Anisotropic three-photon Rabi model with a Stark term and a Kerr term: seventh level of a sector

A doublet (σz = ±1, σ₊ = σ₋† = |↑⟩⟨↓|) couples to an untruncated oscillator a. In units of a's quantum,
H = a†a + σz − 0.1σz a†a + 0.5a†²a² + 0.15(a³σ₊ + a†³σ₋) + 0.02(a†³σ₊ + a³σ₋).
Enclose the seventh-lowest eigenvalue E among the states that H connects to |0,↓⟩ (no quanta).

Bounds are rounded outwards (lower ones down, upper ones up). Gaps and percentage errors come from the printed numbers.

a³σ₊ annihilates |0,↓⟩, and a†³σ₊ and a†³σ₋ alternately generate |0,↓⟩, |3,↑⟩, |6,↓⟩, |9,↑⟩, |12,↓⟩, …. In this chain d(n) = ⟨n|H|n⟩ and β(n) = ⟨n−1|H|n⟩², counting sites from 0.
|6j,↓⟩: d(2j) = 6j − 1 + 0.1(6j) + 0.5(6j)(6j−1) = 18j² + 3.6j − 1, β(2j) = 0.0225(6j)(6j−1)(6j−2).
|6j+3,↑⟩: d(2j+1) = (6j+3) + 1 − 0.1(6j+3) + 0.5(6j+3)(6j+2) = 18j² + 20.4j + 6.7, β(2j+1) = 0.0004(6j+3)(6j+2)(6j+1).
Thus d = −1, 6.7, 20.6, 45.1, 78.2, 119.5, 171.8, 229.9, … and β = 0, 0.0024, 2.7, 0.2016, 29.7, 1.092, 110.16, 3.192, ….

For any weight q > 0, a link can lower the energy by at most qψ(n)² + (β/q)ψ(n−1)², by a completed square. So H ≥ diag R, with R(n) = d(n) − q(n) − β(n+1)/q(n+1) and q(0) = 0. For the tail, q(2j) = 0.2(6j)(6j−1) and q(2j+1) = 0.125(6j+3)(6j+2) give
R(2j) = 18j² + 3.6j − 1 − 0.2(6j)(6j−1) − 0.0032(6j+1) = 10.8j² + 4.7808j − 1.0032,
R(2j+1) = 18j² + 20.4j + 6.7 − 0.125(6j+3)(6j+2) − 0.1125(6j+4) = 13.5j² + 15.975j + 5.5.
Beyond site 9, R(n) ≥ R(10) = 292.9008 ≥ x = 173.77, so there the pivots of H − x, eliminated inwards by p(n) = d(n) − x − β(n+1)/p(n+1), are at least q(n). From q(10) = 174, rounding down:
p(9): 202.53 − 548.1/174 → 199.38
p(8): 127.63 − 7.02/199.38 → 127.594
p(7): 56.13 − 273.24/127.594 → 53.988
p(6): −1.97 − 3.192/53.988 → −2.03
p(5): −54.27 + 110.16/2.03 → −0.004
p(4): −95.57 + 1.092/0.004 → 177.43
p(3): −128.67 − 29.7/177.43 → −128.838
p(2): −153.17 + 0.2016/128.838 → −153.169
p(1): −167.07 + 2.7/153.169 → −167.053
p(0): −174.77 + 0.0024/167.053 → −174.77
With six negative pivots, Sylvester's law of inertia allows at most six levels below x, so E ≥ 173.77.

Cutting the chain after site 9 can only raise each level (Ritz). At x = 173.772, rounding up:
p(9): 202.528 → 202.528
p(8): 127.628 − 7.02/202.528 → 127.594
p(7): 56.128 − 273.24/127.594 → 53.987
p(6): −1.972 − 3.192/53.987 → −2.031
p(5): −54.272 + 110.16/2.031 → −0.032
p(4): −95.572 + 1.092/0.032 → −61.447
p(3): −128.672 + 29.7/61.447 → −128.188
p(2): −153.172 + 0.2016/128.188 → −153.17
p(1): −167.072 + 2.7/153.17 → −167.054
p(0): −174.772 + 0.0024/167.054 → −174.771
Seven are negative, so E < 173.772.

Likewise, with more digits and enough sites to converge, for levels 1 to 8:
level | uncoupled | lower | upper
1 | −1 | −1.0004 | −1.0003
2 | 6.7 | 6.5086 | 6.5087
3 | 20.6 | 20.7832 | 20.7833
4 | 45.1 | 44.2337 | 44.2338
5 | 78.2 | 79.0471 | 79.0472
6 | 119.5 | 117.4983 | 117.4984
7 | 171.8 | 173.7711 | 173.7712
8 | 229.9 | 226.3181 | 226.3182
Levels 1 and 2 stay at least 7.50 apart.

Levels 6 to 8 have the mean spacing D ≈ 54.4. Each row is a separate certificate, whose pivots keep more digits than the worked ones.
last site kept | lower (pivots) | upper (chain cut there) | gap/D | time
6 | 173.769 | 173.829 | 0.0011 | 6 ms
7 | 173.7707 | 173.7733 | 4.8e-5 | 4 ms
8 | 173.7711119 | 173.7711134 | 2.8e-8 | 5 ms
9 | 173.7711126980 | 173.7711127078 | 1.8e-10 | 8 ms

The uncertified eigenvector's largest weights are 96.3% on |18,↓⟩ and 3.6% on |15,↑⟩, with ⟨a†a⟩ ≈ 17.9 and ⟨σz⟩ ≈ −0.926. Second-order perturbation theory about site 6 gives 171.8 + 110.16/52.3 − 3.192/58.1 ≈ 173.851, which is too high by 0.15% of D.